A relativistic kinetic energy with a linear-plus-cubic potential on the line

(a) A particle on the line has H = √(p² + M²) + V with M = 0 and V = |x|³/2 + |x|/4 (ħ = c = 1). Enclose its lowest energy E₀ among odd states.
(b) As in (a), with V = 2|x|³ + |x|/4.
(c) As in (a), with V = 4|x|³ + |x|/4.

Bounds are rounded outwards (lower ones down, upper ones up), and Kato's constant is rounded down. Gaps and percentages come from the rounded numbers as printed.

(a) Writing ψ = xf(|x|) makes f a radial function in 3 dimensions, on which |p| acts as it does there. As e^(−t|p|) preserves positivity, Barta's |p| ≥ (|p|φ)/φ holds for φ > 0. On the Poisson kernel b(b² + x²)^(−2), and on its integral over b, |p| acts as −∂/∂b. Take x > 0, since all terms are even.

Kato's inequality has the constant 2/π > 5/8 here, so |p| ≥ (5/8)/x. With U = V + (5/8)/x,
  x(U − 39/32) = x⁴/2 + x²/4 − 39x/32 + 5/8 = (x − 3/4)²(x²/2 + 3x/4 + 35/32) + 5/512 ≥ 0
so E₀ ≥ 39/32 > 1.218.

φ = (1 + x²)^(−1) gives |p| ≥ 2/(1 + x²). With U = V + 2/(1 + x²),
  (x² + 1)(U − 5/3) = x⁵/2 + 3x³/4 − 5x²/3 + x/4 + 1/3 = (x − 4/5)²(x³/2 + 4x²/5 + 325x/192 + 25/48) + 83x³/4800 + 53x²/6000 ≥ 0
so E₀ ≥ 5/3 > 1.666.

φ = (25/16 + x²)^(−2) gives |p| ≥ (15/4 − 4x²/5)/(25/16 + x²). With U = V + (15/4 − 4x²/5)/(25/16 + x²),
  (16x² + 25)(U − 28/15) = 8x⁵ + 33x³/2 − 128x²/3 + 25x/4 + 40/3 = x(x − 1)²(8x² + 16x + 81/2) + (67/3)(x − 411/536)² + 2599/12864 ≥ 0
so E₀ ≥ 28/15 > 1.866.

Upper bound. The state f = e^(−a²x²/2) has ⟨H⟩ = 2a/√π + 2/(√π·a³) + 1/(2√π·a). That is least near a = 1.36, and a = 4/3 gives E₀ ≤ 8/(3√π) + 27/(32√π) + 3/(8√π) = 373/(96√π) < 2.193.

So 1.866 ≤ E₀ ≤ 2.193, a gap of 15% of the height above M + min V (2.19). Numerically (uncertified) E₀ ≈ 2.1895. On the same scale the lower bounds 1.218, 1.666 and 1.866 miss it by 44%, 24% and 15%, and the upper by 0.16%.

(b) Kato's inequality has the constant 2/π > 5/8 here, so |p| ≥ (5/8)/x. With U = V + (5/8)/x,
  x(U − 8/5) = 2x⁴ + x²/4 − 8x/5 + 5/8 = 2(x² − 3/10)² + (29/20)(x − 16/29)² + 21/5800 ≥ 0
so E₀ ≥ 8/5 = 1.6.

φ = (1/4 + x²)^(−1) gives |p| ≥ 1/(1/4 + x²). With U = V + 1/(1/4 + x²),
  (4x² + 1)(U − 467/216) = 8x⁵ + 3x³ − 467x²/54 + x/4 + 397/216 = (x − 2/3)²(8x³ + 3895x²/384 + 415x/32 + 397/96) + 67x⁴/128 ≥ 0
so E₀ ≥ 467/216 > 2.162.

φ = (1 + x²)^(−2) gives |p| ≥ (3 − x²)/(1 + x²). With U = V + (3 − x²)/(1 + x²),
  (x² + 1)(U − 5/2) = 2x⁵ + 9x³/4 − 7x²/2 + x/4 + 1/2 = (x − 5/8)²(2x³ + 5x²/2 + 147x/32 + 81/64) + 77x/2048 + 23/4096 ≥ 0
so E₀ ≥ 5/2 = 2.5.

Upper bound. The state f = e^(−a²x²/2) has ⟨H⟩ = 2a/√π + 8/(√π·a³) + 1/(2√π·a). That is least near a = 1.90, and a = 2 gives E₀ ≤ 4/√π + 1/√π + 1/(4√π) = 21/(4√π) < 2.962.

So 2.500 ≤ E₀ ≤ 2.962, a gap of 16% of the height above M + min V (2.95). Numerically (uncertified) E₀ ≈ 2.9490. On the same scale the lower bounds 1.600, 2.162 and 2.500 miss it by 46%, 27% and 15%, and the upper by 0.44%.

(c) Kato's inequality has the constant 2/π > 5/8 here, so |p| ≥ (5/8)/x. With U = V + (5/8)/x,
  x(U − 11/6) = 4x⁴ + x²/4 − 11x/6 + 5/8 = (x − 1/2)²(4x² + 4x + 7/6) + (25/12)(x − 2/5)² ≥ 0
so E₀ ≥ 11/6 > 1.833.

φ = (4/9 + x²)^(−1) gives |p| ≥ (4/3)/(4/9 + x²). With U = V + (4/3)/(4/9 + x²),
  (9x² + 4)(U − 5/2) = 36x⁵ + 73x³/4 − 45x²/2 + x + 2 = x(x − 1/2)²(36x² + 36x + 181/4) + (55/4)(x − 3/8)² + 17/256 ≥ 0
so E₀ ≥ 5/2 = 2.5.

φ = (9/16 + x²)^(−2) gives |p| ≥ (9/4 − 4x²/3)/(9/16 + x²). With U = V + (9/4 − 4x²/3)/(9/16 + x²),
  (16x² + 9)(U − 35/12) = 64x⁵ + 40x³ − 68x² + 9x/4 + 39/4 = (x − 7/12)²(64x³ + 224x²/3 + 316x/3 + 769/27) + (x − 59/324)² + 331/13122 ≥ 0
so E₀ ≥ 35/12 > 2.916.

Upper bound. The state f = e^(−a²x²/2) has ⟨H⟩ = 2a/√π + 16/(√π·a³) + 1/(2√π·a). That is least near a = 2.24, and a = 7/3 gives E₀ ≤ 14/(3√π) + 432/(343√π) + 3/(14√π) = 12637/(2058√π) < 3.465.

So 2.916 ≤ E₀ ≤ 3.465, a gap of 16% of the height above M + min V (3.45). Numerically (uncertified) E₀ ≈ 3.4549. On the same scale the lower bounds 1.833, 2.500 and 2.916 miss it by 47%, 28% and 16%, and the upper by 0.29%.